The saturation field of the spin-½ Ising–Heisenberg tetramerized chain

Each cell n ∈ ℤ has spins aₙ, bₙ, cₙ and dₙ of length ½ (ħ = 1), and

H = H₀ − h Sᶻ_total, with H₀ = Σₙ [−aᶻₙbᶻₙ − bᶻₙcᶻₙ − cᶻₙdᶻₙ + dₙ·aₙ₊₁].

Bracket h_sat, the least h at which the polarized state is a ground state.

Upper bounds are rounded up, after adding a tiny safety margin.

The polarized state has ⟨H₀⟩ = −3 × 1/4 + 1/4 = −0.5 per cell. A magnon (one spin lowered by a step) of momentum k costs an eigenvalue of h + T, where the Hermitian matrix T has

T_aa = 0, T_bb = 1, T_cc = 1, T_dd = 0, T_ab = 0, T_ac = 0, T_ad = 0.5 e^(−ik), T_bc = 0, T_bd = 0, T_cd = 0.

At every k, det(h + T) = (h + 1)²(h − 0.5)(h + 0.5). The largest root in h is the same at every k (a flat band). Below it a magnon lowers the energy, so h_sat ≥ h₁ = 0.5.

For each spin let ν = ½ − Sᶻ and β = S⁺. Then, summing the quadratic form over sites, H = const + β†(h + T)β + V, with

V = Σₙ [−ν(aₙ)ν(bₙ) − ν(bₙ)ν(cₙ) − ν(cₙ)ν(dₙ) + ν(dₙ)ν(aₙ₊₁)].

At h = 0.5, with |A|² = A†A, β†(h + T)β = Σₙ [(1/2) |d⁺ₙ + a⁺ₙ₊₁|² + (3/2) |b⁺ₙ|² + (3/2) |c⁺ₙ|²]. Magnons attract through ν(aₙ)ν(bₙ), ν(bₙ)ν(cₙ) and ν(cₙ)ν(dₙ), so h₁ might not suffice.

From above, H is the sum of the translates of

K = −aᶻ₂bᶻ₂ − bᶻ₁cᶻ₁ − cᶻ₁dᶻ₁ + d₁·a₂ − h[aᶻ₂ + (1/2) (bᶻ₁ + bᶻ₂) + cᶻ₁ + dᶻ₁],

whose polarized state lies below all its states with 1, 2, 3 and 4 magnons beyond h ≈ 0.50000, 0.471, 0.283 and 0.167 respectively (no larger number needs more than the highest of these), so h_sat ≤ 0.50001.

So 0.5 ≤ h_sat ≤ 0.50001, which is within 0.00001 of h₁.

With coupling g on dₙ·aₙ₊₁, the cluster c₁…a₃ confirms each h₁ as h_sat to 0.00001:

g | h₁ | reached at
1.5 | 1 | every k
2 | 1.5 | every k
3 | 2.5 | every k